Bound states of a waveguide junction with three leads

· ↑ · ·
A B C D
↓ · · ↓

A to D are unit squares. Each arrow continues its row or column to infinity. With hard walls, bound the eigenvalues λₙ of −∇² below the continuum.

Bounds are rounded outwards (lower ones down, upper ones up). Gaps and binding energies come from the printed numbers.

The leads are 1 wide, so the continuum's edge is π² = 9.869604. Cutting off the leads and separating these pieces, with Neumann conditions on all sides that aren't entirely wall, can only lower any level that lies below the edge:

piece | size | hard on | levels/π²
A | 1×1 | left, top | (1/2)² + (1/2)² = 1/2; too high: (1/2)² + (3/2)² = 5/2
B | 1×1 | bottom | 0 + (1/2)² = 1/4; too high: 1 + (1/2)² = 5/4
C | 1×1 | bottom, top | too high: 0 + 1 = 1
D | 1×1 | right, top | (1/2)² + (1/2)² = 1/2; too high: (1/2)² + (3/2)² = 5/2

With three values below 1, at most three levels lie there. Hard walls around ABCD give 17/16, too high to show binding.

Cut each lead off. A hard wall at the cut raises the levels. A Robin wall with the coefficient κ = √(t − ε), where t is that lead's threshold, can only lower any level that lies below the energy ε. With ε at the edge, finite elements (Lehmann–Goerisch from below, Ritz from above) bracket the count:

lead kept, in widths | Robin levels ≥ | hard levels ≤ | count | time
0 | 6.043, 8.274, 9.928 | 10.49 | 0 to 2 | 0.3 s
1/2 | 7.318, 8.964, 10.02 | 8.064, 9.990 | 1 to 2 | 0.4 s
3/2 | 7.608, 9.201, 9.948 | 7.645, 9.370, 10.58 | 2 | 0.5 s

Putting ε at each level gives the lower bounds below, and trial tails that decay at the rate κ give the upper ones. Binding is the edge minus the upper bound.

n | κ | lower | upper | binding/edge | gap/binding
1 | 1.497 | 7.62591 | 7.62612 | 22.7% | 0.0094%
2 | 0.7728 | 9.27183 | 9.27211 | 6.05% | 0.047%

So exactly two levels lie below the edge. The maps give the trial probabilities in percent (uncertified), with the sign of ψ, or ± where both signs matter.

n = 1, with 18% in the leads:
19 53  9  1

n = 2, with 34% in the leads:
 −4  ±1 +16 +45